Three charges in a plane: a moment bootstrap for the energy, and which identities to add

Particles 1, 2 and 3 move in the xy plane with masses 1, 1 and 0.2 and charges −1, −1 and 2, and their centre of mass is at rest. The distances of 1 and 2 from 3 are a and b, and from each other u. Throughout, ∇² stands for Σ∇ᵢ²/mᵢ and ∇f·∇g for Σ∇ᵢf·∇ᵢg/mᵢ, summed over the moving particles. E is the ground-state energy. In units with ħ = 1, in which the Coulomb energy of unit charges at unit distance is 1,
  H = −∇²/2 + V, with V = −2/a − 2/b + 1/u.
A large variational calculation gives E ≈ −2.16849 (computed), and the continuum starts at −4/3. The task is to prove a lower bound without a basis set.

The configurations are |a − b| ≤ u ≤ a + b. The cosines of the triangle's angles at 1, 2 and 3 are c₁ = (a² + u² − b²)/(2au), c₂ = (b² + u² − a²)/(2bu) and c = (a² + b² − u²)/(2ab). The lowest state is unique and has no nodes, so it is a function of a, b and u that is symmetric in a and b. With Δ = ∇²,
  |∇a|² = 6, |∇b|² = 6, |∇u|² = 2, ∇a·∇b = 5c, ∇a·∇u = c₁, ∇b·∇u = c₂, Δa = 6/a, Δb = 6/b, Δu = 2/u.

Let ψ be the lowest state, ⟨X⟩ the mean of X with weight |ψ|², and g = ∇ ln ψ. For any function f, ⟨f(H − E)⟩ = 0, which after integrating by parts reads
  ⟨f|g|²/2 + f(V − E) − Δf/4⟩ = 0.
For any vector field Y, integrating by parts gives
  ⟨Y·g + div Y/2⟩ = 0,
where div(h∇v) = ∇h·∇v + hΔv. Here Y and ∇f must stay bounded near the charges, have no jumps, and grow at most like a power, so that no boundary term is left. The bootstrap keeps a few of these identities, forgets that they come from a wave function, and allows any probability distribution of the configuration and of g that satisfies them. The bound is the lowest energy of any allowed distribution. An identity that this distribution already satisfies can't improve it alone. One that it violates may not either, if other distributions tie with it. To prove a bound, add the identities with multipliers, so that f and Y become sums, and κ multiplies the virial theorem, ⟨|g|²/2 − V′/2⟩ = 0, where V′ is the derivative of V with respect to a dilation, which multiplies each term by its degree in length. Completing the square in g gives
  ⟨f(V − E) − κV′/2 − Δf/4 + div Y/2 − |Y|²/(2(f + κ))⟩ ≤ 0, provided that f ≥ 0 and f + κ ≥ 0.
So if the function in these brackets is nowhere negative with E₀ in place of E, then (E − E₀)⟨f⟩ ≥ 0, and E ≥ E₀. “Proved” means that this was verified rigorously for all configurations by Bernstein subdivision. Proved bounds are rounded down, and the gaps and their percentages come from the bounds and E as printed. Limits are for ε → 0⁺, and a vanishing probability can still add to a mean that is large there. The distributions are rounded, so they meet even the kept identities only to within about 3% of their terms.

Each round scans a list of 25 simple identities for single additions, taking each f with its matching Y. It also looks for groups, by adding all the identities up to some degree and, if they gain, dropping the least useful in turn. It sets aside additions that gain too little, are numerically doubtful, or would bring more than 8 new identities or 20 in all. Of the rest it keeps the one with the largest estimate of ln(old gap/new gap)/(n + 1), even if another has a better bound. Here n is the number of identities added, and the gap is to the computed E. Any other additions shown are picked afterwards, and only if their bounds are worse and don't nearly tie. The tests on the distributions also come afterwards, and play no part in the choice.

Start with (1) and (2):
  (1) f = 1: ⟨|g|²⟩/2 − 2⟨1/a⟩ − 2⟨1/b⟩ + ⟨1/u⟩ − E = 0.
  (2) Y = ∇a + ∇b: ⟨∇a·g⟩ + ⟨∇b·g⟩ + 3⟨1/a⟩ + 3⟨1/b⟩ = 0.
With f = 1 and Y = 0.67∇a + 0.67∇b, E ≥ −5 is proved, which leaves a gap of 2.8 to the computed E.
The allowed distribution with the lowest energy is about this one (computed), which no wave function has:
  probability 1 at a = 1/ε + 2, b = 2, u = 1/ε (particle 1 far away, in line on the same side of 3), with g = −0.67∇a − 0.67∇b
  probability 4.4ε at a = 2 + ε, b = ε, u = 2 (particle 2 at 3, in line on the same side of 3), with g = −0.67∇a − 0.67∇b

Round 1. Some of the candidate identities, tested on this distribution with E = −5:
  (3) Y = ∇u: ⟨∇u·g⟩ + ⟨1/u⟩ = 0.
    Here the left side is 0 + 0 ≈ 0.00.
  (4) f = u: ⟨u|g|²⟩/2 − ⟨1/u⟩/2 + 1 − 2⟨u/a⟩ − 2⟨u/b⟩ − E⟨u⟩ = 0.
    Here the left side tends to +∞.
  (5) Y = u∇a + u∇b: ⟨u∇a·g⟩ + ⟨u∇b·g⟩ + ⟨c₁ + c₂⟩/2 + 3⟨u/a⟩ + 3⟨u/b⟩ = 0.
    Here the left side tends to −∞.
  (6) Y = u∇u: ⟨u∇u·g⟩ + 2 = 0.
    Here the left side is 0 + 2.00 ≈ 2.00.
  (7) f = a + b: ⟨(a + b)|g|²⟩/2 − 3⟨1/a⟩/2 − 3⟨1/b⟩/2 − 4 − 2⟨a/b⟩ + ⟨a/u⟩ − 2⟨b/a⟩ + ⟨b/u⟩ − E⟨a + b⟩ = 0.
    Here the left side tends to +∞.
  (8) Y = a∇b + b∇a: ⟨b∇a·g⟩ + ⟨a∇b·g⟩ + 3⟨a/b⟩ + 3⟨b/a⟩ + 5⟨c⟩ = 0.
    Here the left side tends to −∞.
  (9) Y = a∇a + b∇b: ⟨a∇a·g⟩ + ⟨b∇b·g⟩ + 12 = 0.
    Here the left side tends to −∞.
  (10) The virial theorem, from ⟨[H, G]⟩ = 0 for the generator G of dilations: ⟨|g|²⟩/2 − ⟨1/a⟩ − ⟨1/b⟩ + ⟨1/u⟩/2 = 0.
    Here the left side is 4.94 + 0 − 4.90 + 0 ≈ 0.04.
Adding identities to those kept so far would give (computed):
  (3): no gain (meaning under about 1% of what is left to gain)
  (4) and (5): no gain
  (10): no gain
  (4), (5), (6), (7), (8) and (9): E ≥ −2.44
Keep (4), (5), (6), (7), (8) and (9). Leaving one of them out would give, for example (computed):
  (4), (5), (6), (7) and (8) alone: E ≥ −2.60
  (4), (5), (6), (7) and (9) alone: E ≥ −4.12
With f = 1 + 0.885u and Y = (0.68 − 0.25a + 0.25b + 0.34u)∇a + (0.68 + 0.25a − 0.25b + 0.34u)∇b + 0.76u∇u, E ≥ −2.45 is proved, which leaves a gap of 0.28.

Round 2. Some of the candidate identities:
  (11) Y = a∇u + b∇u: ⟨(a + b)∇u·g⟩ + ⟨c₁ + c₂⟩/2 + ⟨a/u⟩ + ⟨b/u⟩ = 0.
  (12) f = a² + b²: ⟨(a² + b²)|g|²⟩/2 − 12 − 2⟨a²/b⟩ + ⟨a²/u⟩ − 2⟨a⟩ − 2⟨b²/a⟩ + ⟨b²/u⟩ − 2⟨b⟩ − E⟨a² + b²⟩ = 0.
  (13) Y = a²∇b + b²∇a: ⟨b²∇a·g⟩ + ⟨a²∇b·g⟩ + 3⟨a²/b⟩ + 3⟨b²/a⟩ + 5⟨ac⟩ + 5⟨bc⟩ = 0.
  (14) f = ab: ⟨ab|g|²⟩/2 − 3⟨a/b⟩/2 − 3⟨b/a⟩/2 − 2⟨a⟩ + ⟨ab/u⟩ − 2⟨b⟩ − 5⟨c⟩/2 − E⟨ab⟩ = 0.
  (15) Y = ab∇a + ab∇b: ⟨ab∇a·g⟩ + ⟨ab∇b·g⟩ + 6⟨a⟩ + 6⟨b⟩ + 5⟨ac⟩/2 + 5⟨bc⟩/2 = 0.
Adding identities to those kept so far would give (computed):
  (11): E ≥ −2.432
  (10): E ≥ −2.434
  (14) and (15): E ≥ −2.401
  (3): E ≥ −2.416
  (3), (10), (11), (12) and (13): E ≥ −2.236
Keep (3), (10), (11), (12) and (13). Leaving one of them out would give, for example (computed):
  (3), (11), (12) and (13) alone: E ≥ −2.281
  (3), (10), (12) and (13) alone: E ≥ −2.275
With f = 1 + 0.404a + 0.404b + 1.236u + 0.076a² + 0.076b², Y = (1.368 − 0.1a + 0.65b + 0.417u + 0.06b²)∇a + (1.368 + 0.65a − 0.1b + 0.417u + 0.06a²)∇b + (−1.08 − 0.2a − 0.2b + 2.01u)∇u and κ = 1.4, E ≥ −2.239 is proved, which leaves a gap of 0.071.
The allowed distribution with the lowest energy is about this one (computed), which no wave function has:
  probability 0.514 at a = 2.36, b = 0.7, u = 2.41 (86° apart as seen from 3), with g = −0.37∇a − 0.59∇b − 0.445∇u
  probability 0.22 at a = 2.99, b = 1.86, u = 1.13 (in line on the same side of 3), with g = −0.441∇a − 0.617∇b − 0.033∇u
  probability 0.17 at a = 0.89, b = 0.22, u = 0.83 (67° apart as seen from 3), with g = −0.45∇a − 0.589∇b − 0.093∇u
  probability 0.046 at a = 0.83, b = 0.19, u = 0.64 (in line on the same side of 3), with g = −0.459∇a − 0.6∇b − 0.00066∇u
  probability 0.043 at a = 2.68, b = 0.22, u = 2.9 (in line on opposite sides of 3), with g = −0.319∇a − 0.614∇b − 0.541∇u
  probability 0.007 at a = 0.3, b = 0.3, u = 0.5 (113° apart as seen from 3), with g = −0.534∇a − 0.534∇b + 0.06∇u
  probability 0.14ε² at a = ε + ε², b = ε, u = ε² (both at 3, in line on the same side of 3), with g = −0.57∇a − 0.57∇b + 0.45∇u

Round 3. Some of the candidate identities, tested on this distribution with E = −2.239:
  (16) Y = u²∇a + u²∇b: ⟨u²∇a·g⟩ + ⟨u²∇b·g⟩ + 3⟨u²/a⟩ + 3⟨u²/b⟩ + ⟨u(c₁ + c₂)⟩ = 0.
    Here the left side is −10.5 − 14.5 + 5.0 + 20.1 + 1.8 ≈ 1.9.
  (17) Y = a²∇a + b²∇b: ⟨a²∇a·g⟩ + ⟨b²∇b·g⟩ + 9⟨a⟩ + 9⟨b⟩ = 0.
    Here the left side is −20.1 − 5.5 + 19.6 + 7.4 ≈ 1.4.
  (18) Y = a²∇u + b²∇u: ⟨(a² + b²)∇u·g⟩ + ⟨a²/u⟩ + ⟨b²/u⟩ + ⟨ac₁⟩ + ⟨bc₂⟩ = 0.
    Here the left side is −4.67 + 3.25 + 0.79 + 2.12 − 0.33 ≈ 1.16.
  (14) as above.
    Here the left side is 5.55 − 5.26 − 0.53 − 4.36 + 1.50 − 1.65 − 0.81 + 4.79 ≈ −0.77.
  (15) as above.
    Here the left side is −9.6 − 10.7 + 13.1 + 5.0 + 1.8 + 1.1 ≈ 0.7.
  (19) Y = ab∇u: ⟨ab∇u·g⟩ + ⟨ab/u⟩ + ⟨ac₂⟩/2 + ⟨bc₁⟩/2 = 0.
    Here the left side is −1.10 + 1.50 − 0.17 + 0.40 ≈ 0.63.
  (20) f = u²: ⟨u²|g|²⟩/2 − 2 − 2⟨u²/a⟩ − 2⟨u²/b⟩ + ⟨u⟩ − E⟨u²⟩ = 0.
    Here the left side is 7.5 − 2.0 − 3.3 − 13.4 + 1.8 + 8.4 ≈ −1.0.
Adding identities to those kept so far would give (computed):
  (14), (15), (16), (17), (18) and (19): E ≥ −2.215
  (15): no gain
  (16): E ≥ −2.235
  (16) and (20): E ≥ −2.235
Keep (14), (15), (16), (17), (18) and (19). Leaving one of them out would give, for example (computed):
  (14), (15), (16), (17) and (18) alone: E ≥ −2.216
  (14), (16), (17), (18) and (19) alone: E ≥ −2.224
With f = 1 + 0.477a + 0.477b + 1.24u + 0.18a² − 0.22ab + 0.18b², Y = (1.398 + 0.05a + 0.56b + 0.448u + 0.055a² − 0.15ab + 0.15b² − 0.023u²)∇a + (1.398 + 0.56a + 0.05b + 0.448u + 0.15a² − 0.15ab + 0.055b² − 0.023u²)∇b + (−1.08 − 0.37a − 0.37b + 2.185u + 0.09a² − 0.09ab + 0.09b²)∇u and κ = 1.4, E ≥ −2.217 is proved, which leaves a gap of 0.049.
One more round was tried, but did not end in a better proved bound.

With 19 identities, the gap is 1.7% of the first one, and 5.8% of the binding energy.